Free energy of the spin-½ Heisenberg ferromagnet in a field on the square-centred square–octagon lattice at T = 4

The infinite square-centred square–octagon lattice has sites A to E in each cell (x,y). The bonds are A–B, A–C, A–D, A–E(0,−1), B–C, B–D(−1,0), B–E, C–D, C–E, D–E and their translates, where a bare letter means cell 0. Each site has Pauli matrices σ = (X, Y, Z), and H is the sum of −σᵢ·σⱼ over bonds and −2 Zᵢ over sites. Bound f = −T ln tr e^(−H/T) per site.

Bounds are rounded outwards (lower ones down, upper ones up). Gaps and their scale Δ come from the printed numbers, and Δ is rounded up.

Cover the lattice with copies of a tile of N sites. The product of their Gibbs states gives Nf ≤ −T ln tr e^(−H_tile/T) + ⟨cut bonds⟩ (Gibbs–Bogoliubov). For a lower bound, put bonds related by H's symmetries in one class, and divide each coupling in the tile by the share of its class that the tiles keep. H is then the mean of that tiling's symmetric images, and as f is concave in H, Nf is at least the scaled tile's free energy.

The tile 1 = A, 2 = B, 3 = C, 4 = D, 5 = E has these levels, with Sᶻ = ΣZᵢ/2.
total spin 1/2: 0, 4 (×2), 8 (×2)
total spin 3/2: −2 (×2), 2 (×2)
total spin 5/2: −8
These are without the field, which adds −4 Sᶻ.
The trace is e^(9/2) + e^(7/2) + e^(5/2) + 2e^(2) + e^(3/2) + … ≈ 177.97, and the cut bonds add −0.9343, so f ≤ −4.3321. It lacks a class of bond, and so gives no lower bound.

These are the bounds from the most compact tiles found, with times that leave out that search.
N | bonds kept | f ≥ | f ≤ | time
5 | 8 of 10 | – | −4.3321 | 0.03 s
10 | 17 of 20 | −4.4753 | −4.3515 | 0.3 s

Now order the sites by y, then x, then letter. Give each a shield, a few earlier sites, and let h be its bonds to earlier sites plus its field. By strong subadditivity, f is at least the mean over sites of ⟨h⟩ − T[S(site and shield) − S(shield)]. Each term alone is at least −T ln λmax(R), where R is e^(−h/T) traced over the site.
A has the earlier neighbour E(0,−1), and R has eigenvalues 2.183, 2.676. Its shield then grows by D(−1,0), E(1,−1), E(−1,0).
B has the earlier neighbours A, D(−1,0), and R has eigenvalues 2.222, 2.255, 2.718, 3.256. Its shield then grows by E(1,−1), E(−1,0).
C has the earlier neighbours B, A, and R has eigenvalues 2.222, 2.255, 2.718, 3.256. Its shield then grows by E(1,−1), E(−1,0).
D has the earlier neighbours C, A, and R has eigenvalues 2.222, 2.255, 2.718, 3.256. Its shield then grows by B, E(1,−1).
E has the earlier neighbours D, C, B, and R has eigenvalues 2.183 (×2), 2.374, 2.676 (×2), 2.884, 3.435, 4.029. Its shield then grows by E(−1,0).
So −(4/5) ln(2.676 × 3.256 × 3.256 × 3.256 × 4.029) gives f ≥ −4.74. The Markov entropy decomposition instead minimizes that mean over density matrices that agree wherever their images under H's symmetries overlap, with shields grown to k sites. Its gap to the best tiling's f ≤ −4.3515 is given relative to Δ = 1.64, the most that the best lower bound lets f lie below −T ln 2.
k | unknown averages | f ≥ | gap/Δ | time
1 | 33 | −4.4364 | 5.2% | 0.4 s
2 | 39 | −4.4222 | 4.3% | 0.4 s
3 | 110 | −4.4116 | 3.7% | 0.4 s
4 | 532 | −4.4082 | 3.5% | 2 s

These are some uncertified averages in the density matrices that attain those bounds.
average | k = 1 | k = 2 | k = 4
⟨XX⟩ on A, B | 0.125 | 0.119 | 0.106
⟨ZZ⟩ on A, B | 0.605 | 0.616 | 0.624
⟨XX⟩ on A, C | 0.122 | 0.119 | 0.116
⟨ZZ⟩ on A, C | 0.607 | 0.615 | 0.622
⟨XX⟩ on A, E(0,−1) | 0.116 | 0.096 | 0.085
⟨ZZ⟩ on A, E(0,−1) | 0.603 | 0.606 | 0.619
⟨Z⟩ on A | 0.744 | 0.753 | 0.762
⟨Z⟩ on C | 0.745 | 0.750 | 0.754
⟨ZZ⟩ on A, D(−1,0) | 0.614 | 0.584 | 0.588

For comparison, the high-temperature series −T ln 2 − 5T⁻¹ − (42/5)T⁻² − (263/30)T⁻³ is no bound. It is set beside the bounds on f here.
T | k = 3 ≥ | tiles ≤ | series
16 | −11.439 | −11.411 | −11.438
8 | −6.311 | −6.261 | −6.319
4 | −4.412 | −4.351 | −4.685
2 | −4.044 | −4.018 | −7.082
1 | −4.003 | −3.999 | −22.860